Klein–Gordon levels of a spinless particle in the Gaussian well, from both sides

In the continuum in three dimensions (ħ = c = 1, unit mass), (E − V)²ψ = (1 − ∇²)ψ with V = −2.5e^(−0.25r²). Bound the lowest positive E for ℓ = 1 and ℓ = 2. Errors are relative to the binding energy 1 − E.

Bounds are rounded outwards (lower ones down, upper ones up). Errors come from the printed numbers.

In each sector, and for any φ(r), completing a square gives 1 − ∇² ≥ M = 1 + φ′ + (2ℓ + 2)φ/r − φ². A solution needs (E − V)² ≥ M somewhere, and V ≤ 0, so E ≥ inf L with L = V + √M. From above, a trial energy E < 1 is at or above the level once ⟨(E − V)²⟩ ≥ 1 + ⟨p²⟩ in some state, so any reduced radial function u gives E ≤ ⟨V⟩ + √(1 + ⟨p²⟩ − ⟨V²⟩ + ⟨V⟩²). From a simple start, and with coefficients from convex optimization, each step adds the term that does best and can be rounded and proved in interval arithmetic, with near ties going to the shorter formula. A few of the others, picked by rank, are compared with it, using unrounded and uncertified optima. The tables give L at a few radii, the lower bound's error, and the time to round and prove it. Errors are measured from the middle of a validated node count's interval.

Take ℓ = 1.
1. With φ = 0.99, M = 3.96/r + 0.0199 and L ≥ 0.047, tightest at r ≈ 1.0.
2. Adding r/(4 + r²) removes 87% of the error. That gain would be 95% as large with r e^(−0.5r) and 20% with r/(0.2 + r). The constant drops out. With φ = 6.4r/(4 + r²), M = 1 + 32/(4 + r²) − 53.76r²/(4 + r²)² and L ≥ 0.313, tightest at r ≈ 1.4.
3. Adding r/(1 + r²) removes 56% of the error. That gain would be 74% as large with r/√(4 + r²) and 1.3% with r e^(−5r). With φ = 7.3r/(4 + r²) − 0.41r/(1 + r²), M = 1 − 2.05/(1 + r²) + 36.5/(4 + r²) + 0.6519r²/(1 + r²)² + 5.986r²/((1 + r²)(4 + r²)) − 67.89r²/(4 + r²)² and L ≥ 0.336, tightest at r ≈ 1.6.
4. Adding r e^(−0.5r) removes 86% of the error. That gain would be 95% as large with r/(0.25 + r²) and 82% with r/(0.04 + r²). With φ = 3.6r/(4 + r²) − 0.772r/(1 + r²) + 1.4813r e^(−0.5r), φ′ + 4φ/r = 3.6(20 + 3r²)/(4 + r²)² − 0.772(5 + 3r²)/(1 + r²)² + 0.74065(10 − r)e^(−0.5r) and L ≥ 0.3515, tightest at r ≈ 0.59, 1.4 and 2.8.
A node count gives 0.35404 < E < 0.35405.
step | L(0.4) | L(0.87) | L(1.3) | L(1.9) | L(3) | error | time
1 | 0.748 | 0.069 | 0.112 | 0.437 | 0.894 | 48% | 20 ms
2 | 0.461 | 0.366 | 0.315 | 0.348 | 0.510 | 6.4% | 40 ms
3 | 0.365 | 0.368 | 0.342 | 0.345 | 0.415 | 2.8% | 80 ms
4 | 0.3582 | 0.3536 | 0.3517 | 0.3557 | 0.3534 | 0.39% | 0.1 s
u = r² e^(−1.5r) has ⟨p²⟩ = 9/4 = 2.25, ⟨V⟩ ≈ −1.3169 and ⟨V²⟩ ≈ 2.1175, so the root is about 1.6931 and E ≤ 0.377 (3.6%). u = r² e^(−1.83√(r² + 1)) has ⟨p²⟩ ≈ 2.23526, ⟨V⟩ ≈ −1.35253 and ⟨V²⟩ ≈ 2.14779, so the root is about 1.70787 and E ≤ 0.3554 (0.21%). The Schrödinger level, near 0.6793 with its rest mass, is too high by about 50%.

Take ℓ = 2.
1. With φ = 7r/(4 + r²), M = 1 + 49/(4 + r²) − 63r²/(4 + r²)² and L ≥ 0.854, tightest at r ≈ 1.7.
2. Adding r/(1 + r²) removes 49% of the error. That gain would be 60% as large with r e^(−r). With φ = 7.7r/(4 + r²) − 0.44r/(1 + r²), M = 1 − 3.08/(1 + r²) + 53.9/(4 + r²) + 0.6864r²/(1 + r²)² + 6.776r²/((1 + r²)(4 + r²)) − 74.69r²/(4 + r²)² and L ≥ 0.87, tightest at r ≈ 1.6 and 5.3.
3. Adding e^(−0.5r) removes 54% of the error. That gain would be 97% as large with r e^(−0.5r). With φ = 10r/(4 + r²) − 3.52r/(1 + r²) + 1.9e^(−0.5r), φ′ + 6φ/r = 10(28 + 5r²)/(4 + r²)² − 3.52(7 + 5r²)/(1 + r²)² + 0.95(12/r − 1)e^(−0.5r) and L ≥ 0.8791, tightest at r ≈ 1.8 and 4.1.
A node count gives 0.88698 < E < 0.88699.
step | L(0.7) | L(1.2) | L(1.8) | L(2.6) | L(4) | error | time
1 | 1.010 | 0.891 | 0.856 | 0.908 | 0.919 | 29% | 40 ms
2 | 0.914 | 0.885 | 0.873 | 0.909 | 0.894 | 15% | 80 ms
3 | 1.0100 | 0.8804 | 0.8792 | 0.8839 | 0.8793 | 7.0% | 0.2 s
u = r³ e^(−1.6r) has ⟨p²⟩ = 2.56, ⟨V⟩ ≈ −0.90122 and ⟨V²⟩ ≈ 1.14221, so the root is about 1.79722 and E ≤ 0.8960 (8.0%). u = r³ e^(−1.93√(r² + 1)) has ⟨p²⟩ ≈ 2.84420, ⟨V⟩ ≈ −0.99441 and ⟨V²⟩ ≈ 1.28125, so the root is about 1.88462 and E ≤ 0.8903 (2.9%).

Without the node counts, the best bounds above put the step from one of these levels to the next between 0.523 and 0.539.